Barta bounds for the even (0,1) level of charges 1 and 1 in a plane at R = 1.5

An electron in ℝ² has H = −½Δ − 1/r_A − 1/r_B in atomic units, with A and B fixed 1.5 apart. With ξ = (r_A+r_B)/1.5 and η = (r_B−r_A)/1.5, the even (0,1) state is f(ξ)g(η), where f has no node and g has one node. We enclose its energy E without any integral.

Bounds are rounded outwards (lower ones down, upper ones up). Gaps come from the printed bounds.

For E = −(8/9)p², 2r_Ar_B(H−E) acts on fg as the sum of
X = −(ξ²−1)∂² − ξ∂ + p²(ξ²−1) − 3ξ and Y = −(1−η²)∂² + η∂ + p²(1−η²).
X's lowest eigenvalue α and Y's second β grow with p and cancel at this level, so α + β ≥ 0 at some p proves E ≥ −(8/9)p². Barta's inequality, applied between the nodes, keeps them within the ranges of Xf/f and Yg/g for trial functions with the right numbers of nodes. These ratios have poles unless Xf and Yg vanish at the nodes.

From below, take p = 1.62, t = (ξ−1)/(ξ+1) in [0,1), and f = (ξ+1)^(0.43) e^(−1.62ξ). Then Xf/f has the term (3.24×0.93 − 3)ξ ≥ 0.0132, and the rest is −1.6082 + 0.0301t, which runs from −1.6082 at t = 0 to −1.5781 at 1. Adding the ξ term's 0.0132, α ≥ −1.595.
Put g = ηexp(∫v dη) with v = 0.67η − 0.06η³. Then Yg/g = 2.6244 − 2.6244η² − (1−η²)(0.67 + 0.2689η² − 0.0804η⁴ + 0.0036η⁶) + η(0.67η − 0.06η³) − (0.34 − 1.46η² + 0.12η⁴), the last bracket coming from differentiating the factor η. That is
1.6144 − 0.0933η² + 0.1693η⁴ − 0.084η⁶ + 0.0036η⁸,
whose turning and end values are 1.6144 at η = 0, 1.5989 at ±0.62 and 1.6100 at ±1. So β ≥ 1.598, α + β ≥ 0.003, and E ≥ −(8/9)(1.62)² ≥ −2.333. Here and below, coefficients are shown rounded, but each step and value uses the exact ones.

From above, take p = 1.605, and f = (ξ+1)^(0.434) e^(−1.605ξ)h(t). Then Xf/f has the term (3.21×0.934 − 3)ξ ≤ −0.00186, and the rest is −1.6101 + 0.0286t − [t(1−t)²h″ + (0.5 − 7.552t + 0.632t²)h′]/h. Put h = exp(∫v dt) with v = −0.004. That makes the rest
−1.6081 − 0.0016t + 0.0026t² − (2×10⁻⁵)t³,
whose turning and end values are −1.6081 at t = 0, −1.6084 at 0.31 and −1.6072 at 1. Adding the ξ term's −0.00186, α ≤ −1.609.
Put g = ηexp(∫v dη) with v = 0.659η − 0.063η³. Then Yg/g = 2.5760 − 2.5760η² − (1−η²)(0.659 + 0.2453η² − 0.0830η⁴ + 0.0040η⁶) + η(0.659η − 0.063η³) − (0.318 − 1.444η² + 0.126η⁴)
= 1.5990 − 0.0593η² + 0.1393η⁴ − 0.0870η⁶ + 0.0040η⁸,
whose turning and end values are 1.5990 at η = 0, 1.5914 at ±0.54, 1.5979 at ±0.92 and 1.5960 at ±1. So β ≤ 1.600, α + β ≤ −0.009, and E ≤ −(8/9)(1.605)² ≤ −2.289.

At p = 1.62, β's floor 1.598 becomes 0.94 without the coefficient 0.67 and 1.52 without the coefficient −0.06. Without (ξ+1)^(0.43), Xf/f would fall like −1.38ξ and give no bound.

Tuning p and the polynomials in the two exponents, of the listed degrees in t and η, gives these bounds on E. It starts from a fit to the finite-difference results below. The slack is how far the floors lie under α and β at the true p.
degrees | lower | upper | gap/(−E) | slack under α, β | time
0, 0 | −3.95 | −1.13 | 122% | 0.002, 0.6 | 8 ms
0, 2 | −2.35 | −2.21 | 6.1% | 0.002, 0.02 | 50 ms
1, 4 | −2.3116 | −2.3072 | 0.19% | 2×10⁻⁵, 0.001 | 80 ms
1, 6 | −2.31026 | −2.30982 | 0.019% | 2×10⁻⁵, 5×10⁻⁵ | 0.1 s
2, 8 | −2.310168 | −2.310154 | 0.00061% | <10⁻⁶, 2×10⁻⁶ | 0.2 s
3, 12 | −2.31016338 | −2.31016322 | 6.9×10⁻⁶% | <10⁻⁶, <10⁻⁶ | 0.3 s

Finite differences, uncertified, give E ≈ −2.31016 and α = −β ≈ −1.601.